Delsarte–Yudin and Cohn–Woo three-point bounds for 19 particles on the sphere S¹⁵ with the logarithmic repulsion −ln r

N = 19 classical particles lie on the unit sphere in ℝ¹⁶, and r is the chord between two. The energy E sums −ln r over all 171 pairs, and E₀ is its minimum.

Bounds are rounded outwards (lower ones down, upper ones up). The percentages that pairs and triples leave or close come from the printed bounds.

With t = x·y = 1 − r²/2, a pair has f(t) = −½ ln(2 − 2t). The zonal polynomials of S¹⁵ are P₁ = t, P₂ = (16t² − 1)/15, P₃ = (6t³ − t)/5, P₄ = (120t⁴ − 36t² + 1)/85, … By the addition theorem, each structure factor S_k = 1 + (2/19) Σ_pairs P_k(t) is a sum of squares. For h = Σ c_k P_k,
E = 180.5 c₀ − 9.5 h(1) + Σ_pairs (f − h) + 9.5 Σ_(k≥1) c_k S_k,
so E₀ ≥ 180.5 c₀ − 9.5 h(1) if h ≤ f and c₁, c₂, … ≥ 0.

Where should h touch f? The uniform moments are ⟨t^j⟩ = 0, 1/16, 0, … If S₁ to S_m vanished, a particle's 18 partners would have Σ t^j = 19⟨t^j⟩ − 1 = −1, 3/16, −1, … up to j = m. Rule m, the Gauss or Radau quadrature for these sums, puts w partners at each root t of a polynomial. As f's derivatives are nonnegative, its Hermite interpolant there is an h ≤ f. Each has c_k ≥ 0, and proves E₀ ≥ 9.5 Σ w f. The last column is the rule's own 1 + Σ w P_(m+1)(t), which no real configuration can make negative. All entries are calculated from the unrounded t and w.
m | polynomial | t (w) | f(t) | lower bound | S_(m+1)
1 | 18t + 1 | −1/18 (18) | −0.3736 | −63.887 | −0.14
2 | (t + 1)(272t + 13) | −1 (0.15), −0.048 (17.85) | −0.6931, −0.3699 | −63.7064 | 1.0
At m = 3, 32t² + 240t + 13 has a root outside (−1, 1). Rule 2 has S₄ = 1.3, S₅ = 0.80, S₆ = 1.1, S₇ = 0.87, S₈ = 1.2, and nothing negative up to k = 14, so by duality those degrees add nothing.

For an explicit h of degree 2, round the nodes to −1, −0.05, −0.05 (doubled where h is tangent). Calculated unrounded and shown to 6 decimals, f's divided differences are
order 0: −0.693147, −0.370969, −0.370969
order 1: 0.339135, 0.47619
order 2: 0.144269
h = −0.693147 + 0.339135(t + 1) + 0.144269(t + 1)(t + 0.05)
= −0.346798 + 0.490617t + 0.144269t²
= −0.337782 + 0.490617 P₁ + 0.135252 P₂.
Here f − h = (t + 1)(t + 0.05)² f⁽³⁾(ξ)/6 ≥ 0, h(1) = 0.288087 and E₀ ≥ −63.707.

Could real particles follow rule 2? Call its shells A, B. The polynomials ℓ_a = Σ ℓ_ak P_k that are 1 on shell a and 0 on the others are −0.0502 − 1.0502 P₁, 1.0502 + 1.0502 P₁. Sums of their products would be uniform averages, so a pair in shell c, at t, would carry 19 Σ ℓ_ak ℓ_bk P_k(t)/n_k − ℓ_a(1)δ_bc − ℓ_b(1)δ_ac triangles with the other sides a and b, where n_k = 1, 16 counts harmonics. The table uses the unrounded t and ℓ.
ab on c | Gram determinant | count
AA on A | −4 | 0.939
AB on A | −1.098 | −1.792
BB on A | −0.009 | 19.646
AA on B | −1.098 | −0.015
AB on B | −0.009 | 0.161
BB on B | 0.993 | 16.692
The count is negative for AB on A and AA on B. The count is positive, although a negative determinant forbids the triangle, for AA on A, BB on A and AB on B.

For three distinct particles x, y, z let u = x·y, v = x·z, p = y·z − uv and q = (1 − u²)(1 − v²). The zonal polynomials of the azimuths about x become Q₀ = 1, Q₁ = p, Q₂ = (15p² − q)/14, Q₃ = (17p³ − 3pq)/14, Q₄ = (323p⁴ − 102p²q + 3q²)/224, Q₅ = (399p⁵ − 190p³q + 15pq²)/224, … Averaged over triples, M_k[i, j] = 17⟨u^i v^j Q_k⟩ + ⟨u^(i+j) (1 − u²)^k⟩ is positive semidefinite, by the same addition theorem, and the Gram determinant requires q ≥ p². A semidefinite program adds this up to total degree D, and interval arithmetic verifies its bound.
D | moments | nearest shells t (w) with w > 0.06, uncertified | lower bound | seconds
4 | 10 | −1 (0.1), −0.05 (17.3), 0.05 (0.6) | −63.6923 | 0.09
6 | 22 | −0.84 (0.2), −0.06 (14.7), −0.0004 (3) | −63.6752 | 0.2
8 | 40 | −1 (0.1), −0.11 (7.4), −0.01 (10.4) | −63.6526 | 0.2
10 | 66 | −1 (0.1), −0.1 (8.7), 0 (9.2) | no gain | 0.8
12 | 101 | −1 (0.1), −0.1 (8.7), 0 (9.2) | no gain | 0.97

The best of 1000 numerical descents has, numerically, 2 kinds of site (12 + 7). Its pairs lie at t = −1/5 (×30), −1/6 (×21), 0 (×120), where f = −0.4377, −0.4236, −0.3466. Its verified energy gives −63.6526 ≤ E₀ ≤ −63.6174. Random positions average −56.319, so the correlation energy (the amount that the upper bound saves) is 7.298. Pairs alone leave 1.2% of the correlation energy. Triples close 15.8% of that at D = 4, 35.1% at D = 6, 60.4% at D = 8, 60.4% at D = 10 and 60.4% at D = 12, leaving 0.48%.

At D = 8 the gain over pairs (uncertified) falls to 22% without M₁ and 10% without M₂. It stays above 95% without any one of q ≥ p², M₀, M₃ and M₄. At D = 10, S₁ to S₄ are 0, 0.014, 1.1, 1.3 in the relaxed optimum (where 0 means under 10⁻⁴) and 0, 0.00023, 1.2, 1.1 in the trial. On the trial, the certificate's slack comes from M₂ (93%), pairs off the contacts (6%) and smaller terms (1%). No pair's slack can exceed the gap, so interval bounds on it show that a ground state has every r ≥ 0.43.